Electrons at fillings 1/4, 2/5 and 4/5 of the lowest Landau level, with Rytova–Keldysh screening

Spin-polarized electrons on the infinite plane are confined to the lowest Landau level, with ν particles per flux quantum. Lengths are in magnetic lengths ℓ, and energies in e²/ℓ. The sheet is polarizable, with screening length 0.4. The pair potential is v(r) = ∫₀^∞ exp(−z) dz/√(r² + 0.16z²), with transform v̂(k) = 2π/(k(1 + 0.4k)). We bound ε, the least interaction energy per particle less the uniform mean field, in this projected model.

Bounds are rounded outwards: lower ones and their terms down, and upper ones (the trial states' energies) up. Gaps and percentages come from the printed numbers.

The guiding centres Rⱼ have a structure factor s = ⟨|Σⱼ exp(ik·Rⱼ)|²⟩/N ≥ 0, averaged over angles and without the mean density's peak. Write x = k² and [f] = ∫s f exp(−x/2) dx. A particle has on average aₘ = 2ν − 2(−1)ᵐ + [Lₘ] ≥ 0 partners of relative angular momentum m, with Laguerre's Lₘ(x). The statistics make aₘ = 0 for even m. Pairs of holes can't be negative in number either, so aₘ ≥ 8 − 4/ν for odd m. With U = v̂/(4π), ε = ε₀ + [U]/2, where ε₀ = −½∫U exp(−x/2) dx = −0.489502, rounded down. Since s ≥ 0, any W ≤ U has [W] ≤ [U]. A certificate is a W whose moment the constraints bound from below. Interval arithmetic proves each inequality for all x > 0.

Those are the pair constraints. For three-fermion operators O, ⟨O†O + OO†⟩ ≥ 0 gives matrix conditions on the same unknowns. T2 is for a pair with odd m and a hole with angular momentum j about it, up to some m + j. Its diagonal is aₘ/4 + [ψ] ≥ 1, where ψ = 2(i!/(i + l)!) xˡ Lᵢ⁽ˡ⁾(x)² exp(−x/2), i = min(m, j) and l = |m − j|. T1 is for three particles, up to some total angular momentum, and starts with 3a₁ + a₃ ≥ 16 − 16/(3ν).

ν = 1/4. Use T2 for m = 1 and j = 2, with ψ = x(2 − x)² exp(−x/2).
W = 0.322L₀ + 0.0805L₁ + 0.016L₂ + 0.002L₃ + 0.014ψ = 0.4205 − 0.1185x + 0.022x²/2 − 0.002x³/6 + 0.014ψ ≤ U

x | 0.5 | 1 | 2 | 4 | 7.3 | 12.2
U | 0.5512 | 0.3571 | 0.2258 | 0.1389 | 0.0889 | 0.0597
W | 0.3762 | 0.3212 | 0.2248 | 0.1315 | 0.0866 | 0.0466

So [W] = 0.525 − 0.841ν + 0.077a₁ + 0.002a₃ + 0.014(a₁/4 + [ψ] − 1), and ε ≥ −0.48951 + 0.15737 = −0.33214.

ν = 2/5.
W = 0.3043L₀ + 0.0651L₁ + 0.0168L₂ + 0.0044L₃ = 0.3906 − 0.1119x + 0.03x²/2 − 0.0044x³/6 ≤ U

x | 0.5 | 1 | 2 | 2.8 | 4 | 7.2 | 10 | 15
U | 0.5512 | 0.3571 | 0.2258 | 0.1790 | 0.1389 | 0.0899 | 0.0698 | 0.0506
W | 0.3383 | 0.2930 | 0.2209 | 0.1788 | 0.1361 | 0.0888 | 0.0383 | −0.3879

So [W] ≥ 0.20245 + 0.0519a₁ + 0.0044(3a₁ + a₃ − 8/3), and ε ≥ −0.48951 + 0.10122 = −0.38829.

ν = 4/5.
W = 0.35L₀ + 0.0936L₁ + 0.0289L₂ + 0.0086L₃ = 0.4811 − 0.1772x + 0.0547x²/2 − 0.0086x³/6 ≤ U

x | 0.5 | 1 | 1.8 | 4 | 7.6 | 10 | 15
U | 0.5512 | 0.3571 | 0.2425 | 0.1389 | 0.0863 | 0.0698 | 0.0506
W | 0.3992 | 0.3298 | 0.2424 | 0.1182 | 0.0849 | 0.0108 | −0.8607

So [W] = 0.09024 + 0.0936(a₁ − 3) + 0.0086(a₃ − 3), and ε ≥ −0.489502 + 0.045120 = −0.444382.

Upper bounds come from Hartree–Fock states. Uniform occupation gives νε₀, and each density wave adds its direct energy less its exchange.

State | ν = 1/4 | ν = 2/5 | ν = 4/5
uniform occupation | −0.1223 | −0.1958 | −0.39160
stripes | −0.2756 (period 4.7) | −0.3306 (period 4.2) | −0.43003 (period 5.1)
triangular Wigner crystal | −0.3083 | −0.3493 | −0.43882 (of holes)
triangular crystal of 2-particle bubbles | −0.2545 | −0.3306 | −0.42132 (of holes)

Optimized lower bounds follow, first from the pair constraints up to a given m, and last with one group of them left out.

Constraints | ν = 1/4 | ν = 2/5 | ν = 4/5 | Time
s ≥ 0 alone | −0.4896 | −0.4896 | −0.48951 | –
m ≤ 1 | −0.3506 | −0.3946 | −0.45076 | 0.03 s
m ≤ 3 | −0.3321 | −0.3912 | −0.44434 | 0.04 s
m ≤ 5 | −0.3295 | −0.3896 | −0.44277 | 0.05 s
m ≤ 7 | −0.3295 | −0.3896 | −0.44250 | 0.06 s
m ≤ 11 | −0.3292 | −0.3889 | −0.44250 | 0.08 s
m ≤ 15 | −0.3289 | −0.3889 | −0.44246 | 0.1 s
m ≤ 19 | −0.3289 | −0.3889 | −0.44242 | 0.1 s
pairs and T1 to 15 | −0.3289 | −0.3870 | −0.44242 | 0.3 s
pairs and T2 to 4 | −0.3289 | −0.3889 | −0.44242 | 0.2 s
pairs and T2 to 10 | −0.3278 | −0.3813 | −0.44234 | 0.4 s
pairs and T1 to 15 and T2 to 16 | −0.3251 | −0.3800 | −0.44207 | 1.2 s
m ≤ 19 without the statistics' zeros | −0.3292 | −0.3910 | −0.44245 | –
m ≤ 19 without aₘ ≥ 0 | −0.3803 | −0.4021 | −0.44242 | –
m ≤ 19 without hole pairs | – | – | −0.46037 | –

With gaps relative to the best trial state's gain over uniform occupation:
At ν = 1/4, −0.3251 ≤ ε ≤ −0.3083 (9.0%); T1 and T2 close 18% of the gap that pairs leave.
At ν = 2/5, −0.3800 ≤ ε ≤ −0.3493 (20%); T1 and T2 close 22% of the gap that pairs leave.
At ν = 4/5, −0.44207 ≤ ε ≤ −0.43882 (6.9%); T1 and T2 close 9.7% of the gap that pairs leave.

The first amplitudes at the relaxations' optima are uncertified, and 0 means under 0.0005.

m | 1 | 3 | 5 | 7
pseudopotential Vₘ | 0.425 | 0.273 | 0.216 | 0.185
ν = 1/4: aₘ with pair constraints | 0 | 0 | 0.60 | 5.27
with T1 and T2 | 0 | 0 | 2.35 | 0.92
in the best trial state | 0.06 | 0.54 | 1.42 | 1.78
ν = 2/5: aₘ with pair constraints | 0 | 2.04 | 4.31 | 0.16
with T1 and T2 | 0.06 | 2.96 | 1.79 | 0.78
in the best trial state | 0.58 | 2.01 | 2.11 | 1.28
ν = 4/5: aₘ with pair constraints | 3.00 | 3.00 | 3.00 | 3.21
with T1 and T2 | 3.00 | 3.00 | 3.09 | 3.28
in the best trial state | 3.00 | 3.04 | 3.18 | 3.35